The mean square radius and inner probability of a quark pair in the Cornell potential, for l = 3

One particle moves in the 3D continuum with H = −½∇² + V, where V = −1/(4r) + r. Its lowest state with angular momentum l = 3 is ψ, with energy E₀. Enclose the mean square radius ⟨r²⟩ and the inner probability P that r < 5/2, using trial functions that are r³ exp(−κr) times a polynomial of n terms. Bounds are rounded outwards. Widths are taken from the printed bounds; other table entries, intermediate steps and diagnostics use unrounded values.

The bound τ is rounded up, except where it multiplies another number. The table's energies E are rounded up too.

As r is convex in 1/r, it lies above its tangent at r = 3, 6 − 9/r. So V ≥ 6 − 37/(4r), and the second l = 3 level is at least β = 6 − (37/4)²/50 = 3431/800 ≈ 4.288.

Take the radial trial function φ = (1 − 5r)g, with g = r³ exp(−2r). Averages over the density g²r² are [rᵏ] = (k + 8)!/(40320×4ᵏ). Hφ = hg, with h = 111/(4r) − 203/4 + 11r − 5r². The squared norm is 1 − 45/2 + 1125/8 = 953/8, while [(1 − 5r)h] = 111/8 − 379/2 + 9531/16 − 675/2 + 12375/32 = 15017/32 ≈ 469.281 and [h²] = 12321/56 − 22533/16 + 50977/16 − 6273/2 + 56565/16 − 27225/16 + 37125/32 = 415559/224 ≈ 1855.17. So E ≈ 3.9394, which before rounding leaves the variance σ² ≈ 0.054453. By Temple and Eckart, φ's angle to ψ has tan θ ≤ τ = σ/(β − E) = 0.23335/0.34935 ≈ 0.6680.

A small angle alone does not bound an unbounded A. But expanding ⟨ψ|A|φ⟩ about either state shows that their means differ by at most τ(Δ + Δ_ψ), where Δ and Δ_ψ are the standard deviations of A in φ and ψ. For A = r², φ has ⟨A⟩ = 32355/3812 ≈ 8.488 and ⟨A²⟩ = 3004155/30496, so Δ = 5.145. The gap limits ψ's spread: Aψ's excited part has the energy ½⟨A′²⟩, so Δ_ψ² ≤ ⟨A′²⟩/(2(β − E)) = 5.725⟨r²⟩. The unknown X = ⟨r²⟩ then obeys X ≤ 11.92 + 1.598√X, so X ≤ 18.87. From below, A ≥ 0 is enough (Weinhold): ⟨A⟩ ≥ ⟨ψ|A|φ⟩²/8.488 ≥ (8.488 − 0.6680×5.145)²/(8.488(1 + τ²)) ≈ 2.078.

In φ, P = 1 − 13317 exp(−10) ≈ 0.3954 = sin²(0.6801). A projector's angle changes by at most θ ≤ 0.5889, so P lies in [0.008, 0.912].

Each row takes the round κ with the least τ, in a range set by a numerical estimate of ⟨r⟩, with round coefficients up to n = 2 and Ritz vectors beyond, all evaluated in exact rationals. The times leave out the search:
n | κ | ms | E | σ | τ | ⟨r²⟩ in φ | in ψ | P in φ | in ψ
1 | 8/5 | 0.3 | 3.99250 | 0.454 | 1.54 | 8.789 | [0.0, 44.6] | 0.4075 | [0.00, 1.00]
2 | 2 | 0.5 | 3.93941 | 0.233 | 0.668 | 8.488 | [2.0, 18.9] | 0.3954 | [0.008, 0.912]
3 | 5/2 | 1 | 3.91306 | 0.112 | 0.297 | 7.654 | [4.9, 11.3] | 0.4415 | [0.179, 0.722]
4 | 9/4 | 2 | 3.90861 | 0.0916 | 0.241 | 7.426 | [5.3, 10.2] | 0.4468 | [0.226, 0.679]
6 | 9/4 | 2 | 3.90791 | 0.0159 | 0.0419 | 7.427 | [7.09, 7.86] | 0.4419 | [0.400, 0.484]
8 | 10/3 | 3 | 3.90787 | 0.00293 | 0.00771 | 7.424 | [7.36, 7.51] | 0.4415 | [0.433, 0.450]
12 | 10/3 | 8 | 3.90787 | 4.75×10⁻⁵ | 0.000125 | 7.4241 | [7.4231, 7.4254] | 0.44149 | [0.44137, 0.44162]

The last intervals are 0.031% and 0.057% of their middles wide. Finite differences (uncertified) give ⟨r²⟩ = 7.424 and P = 0.4415, and the rest of the spectrum from 4.94, so β keeps 37% of the gap. The worked φ's true tan θ is 0.15, against 0.67. For ⟨r²⟩, the true Δ_ψ is 3.79, against the last row's bound of 6.25.